Weighted clusters for the spin-1/2 ring-exchange model on the pendant-spin triakis triangular lattice, J = (1, 1, 1, 1), K = 0.1

Spins 1/2 sit on the infinite triakis triangular lattice with one extra site hanging from every site. Its 2D cell has six sites (A, B1, B2, C, D1, D2), and A(1,0) is A shifted by (1,0) cells. Each cell's twelve bonds form four symmetry classes:
class 1, J₁ = 1: A–A(1,0), A–A(0,1), A–A(1,−1) (making a connected net)
class 2, J₂ = 1: A–B1, A–B1(−1,0), A–B1(0,−1), A–B2, A–B2(1,0), A–B2(0,1) (making a connected net)
class 3, J₃ = 1: A–C (to the pendant sites, making dimers)
class 4, J₄ = 1: B1–D1, B2–D2 (to the pendant sites, making dimers)
H = Σ J Sᵢ·Sⱼ + K Σ R counts each bond once, with K = 0.1 and ħ = 1. Each cell has a term R on the rings A–B1(0,−1)–A(1,−1)–B2(1,0), A–B1–A(0,1)–B2(0,1) and A–B1–A(1,0)–B2(1,0). It is the cyclic permutation of the four spins plus its inverse. Bound the ground-state energy per site, e.

Bounds are rounded outwards (lower ones down, upper ones up). Unless stated otherwise, gaps and percentages come from the printed numbers.

Let c₁, c₂, c₃, c₄ be the means of ⟨S·S⟩ over each class and r that of ⟨R⟩ over the rings. Then e = 0.5 c₁ + c₂ + (1/6)c₃ + (1/3)c₄ + 0.05 r. One bond has S·S = −3/4, 1/4 at total spin 0, 1, with levels −0.75, 0.25. R lies between −2 and 2. Term by term, e ≥ −2 × 0.75 − (1/2) × 0.2 = −1.6000.

Any state bounds e from above. These repeat a unit along the given cell vectors, perhaps with commuting or disjoint gates on top, so that interval arithmetic can evaluate them on the infinite lattice.
optimized unit | repeated by | e ≤
24 unentangled spins | (2,0) (0,2) | −0.2701
one 12-site cluster | (1,0) (1,−2) | −0.4266
one 12-site cluster joined by one 4-site gate | (1,0) (1,−2) | −0.4277

For Anderson's cluster bound, spread one cell's total couplings, 3 for c₁, 6 for c₂, 1 for c₃, 2 for c₄ and 0.3 for r, over the matching terms in a cluster, to make an operator W. Averaged over its symmetry copies, ⟨W⟩ = 6e in the ground state, so e ≥ λ/6 for its lowest eigenvalue λ. The weights can be tuned, and other terms added with weights that cancel over equivalent places, since neither changes that average. These are four of 9 clusters tried with tuned weights, each the best trade-off of bound and simplicity in its size range:
I, a class-2 bond with eight of its 13 neighbours: A, B1, C, D1, A(1,0), A(0,1), B2(1,0), B2(0,1), A(1,−1), A(−1,1)
II, B1 with its four neighbours and six further sites: B1, D1, A, A(1,0), A(0,1), B2(1,0), B2(0,1), B2(1,1), C, C(1,0), C(0,1)
III, a class-2 bond with eleven of its 13 neighbours: A, B1, C, B2, A(1,0), A(0,1), A(−1,0), A(0,−1), A(1,−1), A(−1,1), B2(1,0), B2(0,1), D1
IV, a class-2 bond with its 13 neighbours and one further site: A, B1, C, B2, A(1,0), A(0,1), A(−1,0), A(0,−1), A(1,−1), A(−1,1), B2(1,0), B2(0,1), D1, B1(−1,0), B1(0,−1), D2

The table has certified lower bounds on e, with the number of free weights in brackets. The gap is from a row's best bound to the best trial state's energy, relative to 0.4402, that state's depth below the infinite-temperature energy 0.0125.
cluster | sites | bonds by class | equal weights | tuned weights | added pair terms | added four-site terms | gap | seconds
I | 10 | 7+9+1+1 | −0.6204 | −0.5253 (7) | −0.5230 (11) | −0.5140 (88) | 20% | 1
II | 11 | 3+9+3+1 | −0.5928 | −0.5361 (1) | −0.5338 (2) | −0.5275 (10) | 23% | 0.4
III | 13 | 12+12+1+1 | −0.6619 | −0.5181 (12) | −0.5127 (27) | not run | 19% | 2
IV | 16 | 12+18+1+2 | −0.6099 | −0.5008 (8) | −0.4937 (20) | not run | 15% | 19
On IV, tuned weights close 60% of the gap from −0.6099 and added pair terms 3.9%. The 10 sites of I beat the 11 of II by 0.0135.

Number the sites of IV from 1 to 16. Each row's terms share its weight evenly.
for | terms | equal weight | mean in a ground state of that W | tuned weight
c₁ | 1–5, 1–6, 1–7, 1–8 | 1 | −0.004 | 1.75
c₁ | 1–9, 1–10 | 0.5 | 0.057 | 0.77
c₁ | 5–6, 7–8 | 0.5 | −0.432 | 0.26
c₁ | 5–9, 6–10, 7–10, 8–9 | 1 | 0.148 | 0.22
c₂ | 1–2, 1–4 | 2/3 | −0.048 | 1.95
c₂ | 1–11, 1–12, 1–14, 1–15 | 4/3 | −0.026 | 1.36
c₂ | 2–5, 2–6, 4–7, 4–8 | 4/3 | −0.043 | 2.1
c₂ | 5–11, 6–12, 7–14, 8–15 | 4/3 | −0.443 | 0.27
c₂ | 9–11, 9–15, 10–12, 10–14 | 4/3 | −0.436 | 0.32
c₃ | 1–3 | 1 | −0.725 | 1
c₄ | 2–13, 4–16 | 2 | −0.733 | 2
r | 1–2–5–11, 1–2–6–12, 7–14–1–4, 8–15–1–4 | 0.2 | −0.312 | 0.22
r | 1–15–9–11, 10–14–1–12 | 0.1 | −0.655 | 0.08
Equal weights let c₂ be −0.443 on 5–11 but −0.026 on the equivalent 1–11. Tuning gives these two terms the weights 0.068 and 0.34, and both means become −0.130 in a mixture of the tuned W's lowest states. For total Sᶻ = 0, 1, 2, 3, 4, W's lowest levels are −3.0045, −3.0045, −3.0044, −3.0044, −2.9897, and no other sector goes below the least of them. With these rounded weights, interval Cholesky factorization proves W ≥ −3.0045, so e ≥ −0.5008.

That optimum still tells apart operators that the lattice makes equivalent. Added terms equalize the sets (a), (b) and (c) in turn, each the best of up to four tried, using five of the twelve further free weights.
set | added terms | mean just before its turn | weight
(a) | S·S on 2–9, 2–10, 4–9, 4–10 | 0.042 | −0.254
(a) | S·S on 5–12, 6–11, 7–15, 8–14 | 0.125 | 0.087
(a) | S·S on 5–15, 6–14, 7–12, 8–11 | 0.163 | 0.167
(b) | S·S on 2–11, 2–12, 4–14, 4–15 | 0.053 | −0.104
(b) | S·S on 11–15, 12–14 | 0.158 | 0.104
(c) | S·S on 2–7, 2–8, 4–5, 4–6 | −0.013 | −0.103
(c) | S·S on 5–14, 6–15, 7–11, 8–12 | 0.032 | 0.039
(c) | S·S on 9–12, 9–14, 10–11, 10–15 | 0.075 | 0.064
The 13 earlier weights are now 1.801, 0.744, 0.268, 0.187, 1.842, 1.533, 2.042, 0.215, 0.368, 1, 2, 0.258, 0.042. With this rounding, W ≥ −2.9846, so e ≥ −0.4975, a gain of 0.0033. With unrounded weights, the three steps bring 44%, 39% and 17% of the gain. The table's −0.4937 comes from a separate certificate, with all 20 free weights tuned to seven decimals.

The best lower bound is the table's entry for IV with added pair terms, whose certificate isn't printed. So −0.4937 ≤ e ≤ −0.4277, which is 0.1576 to 0.2236 below the unentangled state's −0.2701.
uncertified mean | optimum of cluster IV | best trial state | difference × coefficient in e
c₁ | −0.0985 | −0.0215 | 0.0385
c₂ | −0.1266 | −0.0935 | 0.0331
c₃ | −0.4981 | −0.5743 | −0.0127
c₄ | −0.6518 | −0.6757 | −0.0080
r | −0.3505 | −0.0524 | 0.0149
The last column adds up to 0.0658, which differs from cluster IV's gap of 0.0660 owing to rounding.

Retuning cluster III, without added terms, at other values of K gives these bounds, beside some of its uncertified means:
K | e ≥ | r
−0.5 | −0.6673 | 1.04
−0.3 | −0.5726 | 0.83
−0.1 | −0.5097 | 0.36
0.3 | −0.6003 | −1.20
0.5 | −0.7396 | −1.52
0.9 | −1.0645 | −1.69
Used as a trial state at another K, the original ground state has energy e + (0.5 r)(K − 0.1), which can't be below that row's bound. Since e ≤ −0.4277, K = 0.5 gives r ≥ (−0.7396 + 0.4277)/0.2 ≥ −1.560 and K = −0.3 gives r ≤ (−0.5726 + 0.4277)/(−0.2) ≤ 0.725.